Extinction rate of a population with one-way infection, drift and pair annihilation

Each site of an infinite chain is empty (0) or holds a particle (1). Strings of adjacent sites change as follows:
1 → 0 at rate 1
10 → 11 at rate 0.5
01 → 10 at rate 1
11 → 00 at rate 1
Bound the gap α above the empty state: the supremum of the rates at which the mean particle number decays exponentially from every finite start.

Bounds are rounded outwards (lower ones down, upper ones up). Percentages come from the printed bounds.

Let [w] count the occurrences of a pattern w, with * for any site, and let a prime denote the expected rate of change. Empty sites can be eliminated, as in [10] = [1] − [11]. Then
[1]′ = −0.5[1] − 2.5[11]
[11]′ = 0.5[1] − 4.5[11] + 1.5[1*1] − 2.5[111]
[1*1]′ = 1.5[11] − 4[1*1] − 2.5[111] + 1.5[1**1] − 2[1*11] − 0.5[11*1]
[111]′ = 0.5[11] + 0.5[1*1] − 7[111] + 0.5[1*11] + [11*1] − 2.5[1111]

Lower bounds. These equations need not close. It is enough to find a combination F, at least a multiple of the particle number, with F′ ≤ −γF in every finite configuration; then α ≥ γ.
- F = [1] has F′ = −0.5[1] − 2.5[11]. On the configurations 1, 11, 101, 111, 1001, 1011, 1101, 1111, −F′/F is 0.50, 1.75, 0.50, 2.17, 0.50, 1.33, 1.33, 2.38. In general −F′ − 0.5F = 2.5[11] ≥ 0, so α ≥ 0.5.
- F = 2[1] − [11] = [1] + [01] has F′ = −1.5[1] − 0.5[11] − 1.5[1*1] + 2.5[111]. On the configurations 1, 11, 101, 111, 1001, 1011, 1101, 1111, −F′/F is 0.75, 1.17, 1.13, 1.13, 0.75, 1.30, 1.30, 1.10. In general −F′ − 0.75F = 0.25[11] + [011] + 1.5[101] ≥ 0, so α ≥ 0.75.
- F = 6[1] − 4[11] − [1*1] + 2[111] = 3[1] + [01] + [001] + [010] has F′ = −5[1] + 2.5[11] − [1*1] − 1.5[111] − 1.5[1**1] + 3[1*11] + 2.5[11*1] − 5[1111]. On the configurations 1, 11, 101, 111, 1001, 1011, 1101, 1111, −F′/F is 0.83, 0.94, 1.00, 1.14, 0.96, 0.92, 0.96, 1.32. In general −F′ − 0.83F = 0.02[1] + 0.15[11] + 2.34[111] + 0.67[0011] + [0101] + 1.5[1001] + 0.83[1010] + [1111] ≥ 0, so α ≥ 0.83.

Upper bounds. Ending the process once its particles span more than 3 sites only speeds the decay. The shapes 1, 11, 101, 111 then have the generator G = [[−1.5,0.5,0,0], [2,−4.5,1,0.5], [2,1,−5,0.5], [2,2,1,−6.5]]. The vector f = (12, 11, 10, 10) has −Gf = (12.5, 10.5, 10, 9) ≤ 1.05f, so α ≤ 1.05. Widths 2, 4, 6, 9, 12 with f optimized give 1.20, 0.952, 0.899, 0.8840, 0.88218 (the last in 5 s).

An F with F′ ≥ −γF likewise gives α ≤ γ. Linear programs over the patterns up to each length, verified in integers, give:
length | α ≥ | α ≤ | seconds
1 | 0.500 | 3.00 | 0.2
2 | 0.763 | 1.65 | 0.2
3 | 0.858 | 1.16 | 0.2
4 | 0.8762 | 0.992 | 0.2
5 | 0.8809 | 0.930 | 0.3
6 | 0.88176 | 0.904 | 0.4
8 | 0.88193 | 0.8869 | 5

So 0.88193 ≤ α ≤ 0.88218, a width of 0.028% of the upper bound. Counts of single sites reach 57% of the upper bound.